Moment hierarchy for the spin-1/2 XY model on the bond-decorated kagome lattice

Spins 1/2 with Pauli matrices X, Y, Z sit on the infinite kagome lattice with an extra site on every bond. Its 2D cell has nine sites (A1 to A3, B1 to B6), and B2(0,−1) is B2 shifted by (0,−1) cells. Each cell's twelve bonds are equivalent, with J = 1: A1–B1, A1–B2, A1–B4, A1–B5, A2–B1, A2–B2(0,−1), A2–B3, A2–B6(−1,0), A3–B3, A3–B4, A3–B5(1,−1), A3–B6.
H = Σ J (XᵢXⱼ + YᵢYⱼ) counts each bond once. Bound the ground-state energy per site, e.

Bounds and proved ranges are rounded outwards (lower ends down, upper ends up). Gaps and percentages come from the printed numbers.

Let t be the mean of ⟨XX + YY⟩ over the bonds. Then e = (4/3)t. Averaged over spin rotations about z, a bond has ⟨XX⟩ = ⟨YY⟩ = t/2. Squares give a first bound. Products are symmetrized, so that anticommuting strings cancel, and a string outside H is bounded by ±1.
Call A1 site 0 and B1, B2, B4, B5 sites 1 to 4, with T₁ = X₀X₁+X₀X₂+X₀X₃+X₀X₄+Y₀Y₁+Y₀Y₂+Y₀Y₃+Y₀Y₄. For V = 6.3 + T₁,
  0 ≤ V² = 39.69 + 12.6 T₁ + T₁².
On average T₁ = 4t and T₁² ≤ 40, so 50.4 t ≥ −79.69.
Multiplying by 0.02646 gives e ≥ −2.1086 + R, with the remainder R = −0.00026 t (rounded away from zero). Since t ≤ 2, R ≥ −0.00052. So e ≥ −2.1092.

Any state bounds e from above. These repeat a unit along the given cell vectors, perhaps with commuting or disjoint gates on top, so that interval arithmetic can evaluate them on the infinite lattice.
optimized unit | repeated by | e ≤
nine unentangled spins | (1,0) (0,1) | −1.3333
nine spins with 12 commuting gates exp(−iθSᶻSᶻ), one a bond, in local axes | (1,0) (0,1) | −1.4948
one 16-site and one 11-site cluster | (1,0) (1,−3) | −1.4705
one 16-site and one 11-site cluster joined by six 4-site and one 3-site gate | (1,1) (1,−2) | −1.5087

The matrix ⟨P†Q⟩ over any list of operators is positive semidefinite in every state. A ground state averaged over symmetries keeps its energy, so entries can be equated under translations and 12 point operations, and many vanish or coincide by spin symmetries and time reversal. Optimizing over the remaining entries, or moments, is a semidefinite program, whose dual certificate is verified in interval arithmetic. Lists are centred on A1 and B1, with 1 included, and reach is the sum of an operator's sites' distances from the centre, in bonds. For example, with A1, B1, B2, B4 as sites 0 to 3, the matrix's real part includes
P \ Q | X₀ | X₁ | X₂ | iZ₀Y₂ | iZ₀Y₃
X₀ | 1 | (1/2)t | (1/2)t | (1/2)t | (1/2)t
X₁ | (1/2)t | 1 | ⟨X₁X₂⟩ | 0 | 0
X₂ | (1/2)t | ⟨X₁X₂⟩ | 1 | −⟨Z₀Z₂⟩ | 0
iZ₀Y₂ | (1/2)t | 0 | −⟨Z₀Z₂⟩ | 1 | ⟨Y₂Y₃⟩
iZ₀Y₃ | (1/2)t | 0 | 0 | ⟨Y₂Y₃⟩ | 1

rung | operators added (how many at each centre) | moments | e ≥ | relative gap to −1.5087 | seconds
1 | X, Y, Z to reach 1 (15+9); H's own bond strings to reach 1 (8+4) | 10 | −1.8857 | 25% | <0.1
2 | X, Y, Z to reach 5 (141+108); H's own bond strings to reach 5 (40+28) | 228 | −1.8857 | 25% | <0.1
3 | other Pauli strings on bonds to reach 3 (56+56) | 329 | −1.5813 | 4.8% | 0.1
4 | products of spins two steps apart to reach 2 (90+63) | 606 | −1.5502 | 2.8% | 0.3
5 | three-spin products to reach 2 (162+27) | 1263 | −1.5451 | 2.4% | 1
6 | X, Y, Z to reach 6 (183+180); H's own bond strings to reach 9 (104+76); other Pauli strings on bonds to reach 7 (196+196); products of spins two steps apart to reach 4 (216+180); three-spin products to reach 3 (270+189) | 4381 | −1.5318 | 1.5% | 27
Three-spin products live on connected triples.

Starting from rung 5's −1.5451, each group of operators is either dropped or extended by one shell, and the extensions' gains were used to choose rung 6:
operators | e ≥ if dropped | next reach (how many) | moments | e ≥ if extended
X, Y, Z | −1.5736 | 6 (183+180) | 1700 | −1.5421
H's own bond strings | −1.5457 | 7 (56+56) | 1438 | −1.5433
other Pauli strings on bonds | −1.5521 | 5 (140+98) | 1600 | −1.5397
products of spins two steps apart | −1.5553 | 4 (216+180) | 2055 | −1.5409
three-spin products | −1.5502 | 3 (270+189) | 1529 | −1.5423
Dropping X, Y, Z costs most, 0.0285 or 78% of that rung's gap. Of the extensions that were run, that of other Pauli strings on bonds gains most, 0.0054 or 15% of that rung's gap. Adding other Pauli strings on bonds gained 0.3044 at first, but only 0.007 of that is lost by dropping them now.

Rung 6 raises the −2.1092 worked out above to −1.5318, with a separate certificate that isn't printed. So −1.5318 ≤ e ≤ −1.5087, which is 0.1754 to 0.1985 below the unentangled state's −1.3333. Quantum Monte Carlo on 900 sites at temperature 1/10 gives an uncertified −1.5187 ± 0.0004, 57% of the way from the lower bound to the upper. Minimizing and maximizing a mean under rung 5 and e ≤ −1.5087 bounds it too.
symmetry-averaged mean | rung 6, uncertified | proved range
XX on A1–A2 (2 steps) | 0.412 | 0.291 to 0.497
XX on A1–B3 (3 steps) | −0.428 | −0.545 to −0.263
XX on A1–B6 (3 steps) | −0.409 | −0.521 to −0.230
XX on A1–A2(1,0) (4 steps) | 0.371 | 0.062 to 0.552
XX on A1–A1(0,1) (4 steps) | 0.371 | 0.073 to 0.553